Proving the ground-state spin of a Möbius ladder with 3 rungs as a hopping varies

The six sites have one orbital each, and the nine bonds are 1–2–3–4–5–6, 1–4, 1–6, 2–5 and 3–6. The Hamiltonian is H = −t Σ hᵢⱼ + U Σ nᵢ↑nᵢ↓, where hᵢⱼ = Σσ (c†ᵢσ cⱼσ + h.c.) hops along a bond. Here t = 1 and U = 6, so energies are in units of t.

Let H(λ) be this Hamiltonian with the hopping on 1–2 multiplied by λ. E(S) is the finite model's lowest energy with four electrons and total spin S. Which spin is lowest at each point of 0.6 ≤ λ ≤ 2.4?

Lower bounds are rounded down (after a tiny safety margin that can shift even round values), intervals where the spin is proved are rounded inwards, and those that contain a crossing outwards. Percentages come from the printed intervals.

Values on a grid prove nothing in between, but each E is a minimum of functions linear in λ, and so is concave. It therefore lies above the chord through any two lower bounds, between their points, and below the straight line ⟨H(λ)⟩ of any one trial state, whose slope is that state's hopping energy on the scaled bonds per unit λ. The lower bounds below come from verified Cholesky factorizations (the numbers of multiplets are 105 for S = 0 and 105 for S = 1; 0.2 s in all), and the lines from the lowest state at each point, rounded upwards.

λ | E(0) ≥ | line above E(0) | E(1) ≥ | line above E(1) | other spins ≥
0.6 | −4.5006 | −4.6301 + 0.2161λ | −4.4563 | −4.4927 + 0.0608λ | −3.1560
0.8 | −4.4789 | −4.4724 − 0.008λ | −4.4627 | −4.346 − 0.1457λ | −3.0725
0.9 | −4.4862 | −4.3597 − 0.1405λ | −4.4866 | −4.1442 − 0.3803λ | −3.0348
1 | −4.5075 | −3.9168 − 0.5905λ | −4.5258 | −3.947 − 0.5786λ | −3.0001
1.5 | −4.9161 | −3.613 − 0.8686λ | −4.9751 | −3.5614 − 0.9423λ | −3.5001
2 | −5.4777 | −2.5853 − 1.4461λ | −5.5533 | −3.0804 − 1.2363λ | −4.0001
2.3 | −5.9325 | −2.3058 − 1.5768λ | −5.9335 | −2.949 − 1.2975λ | −4.3001
2.4 | −6.0919 | −2.2282 − 1.6098λ | −6.0643 | −2.903 − 1.3171λ | −4.4001

The lines above E(1) from λ = 1.5 and 2 meet at λ ≈ 1.636054, at a height of −5.1031. The nearest rival chord, under E(0), is at −5.0689 there and clears both ends too, so S = 1 on that whole interval. Between λ = 2.4 and 2.3, the chord under E(1) minus the line −2.2282 − 1.6098λ above E(0) goes from 0.02742 to −0.00276, which gives S = 0 from 2.4 down to 2.310. Between λ = 2 and 2.3, the chord under E(0) minus the line −3.0804 − 1.2363λ above E(1) goes from 0.0753 to −0.00861, which gives S = 1 from 2 up to 2.269. The points were chosen one at a time, each near the middle of a long stretch that was still open. Using every interval's chords and the lines from its two ends, they decide this much:

point added | proved | share of the range left open
0.6 and 2.4 | S = 0 on (0.6, 0.63) and (2.37, 2.4) | 97%
1.5 | S = 0 on (0.6, 0.65) and (2.34, 2.4); S = 1 on (1.38, 1.66) | 78%
1 | S = 0 on (0.6, 0.71) and (2.34, 2.4); S = 1 on (0.97, 1.66) | 52%
2 | S = 0 on (0.6, 0.71) and (2.32, 2.4); S = 1 on (0.97, 2.27) | 17%
0.8 | S = 0 on (0.6, 0.85) and (2.32, 2.4); S = 1 on (0.96, 2.27) | 8.9%
0.9 | S = 0 on (0.6, 0.895) and (2.318, 2.4); S = 1 on (0.9, 2.272) | 2.8%
2.3 | S = 0 on (0.6, 0.8954) and (2.304, 2.4); S = 1 on (0.8992, 2.3025) | 0.29%

The singlet and the triplet cross somewhere in 0.8954 ≤ λ ≤ 0.8992. At λ = 0.9 their lines' slopes are −0.1405 and −0.3803, so raising λ favours the triplet. The triplet and the singlet cross somewhere in 2.3025 ≤ λ ≤ 2.3040. At λ = 2.3 their lines' slopes are −1.2975 and −1.5768, so raising λ favours the singlet.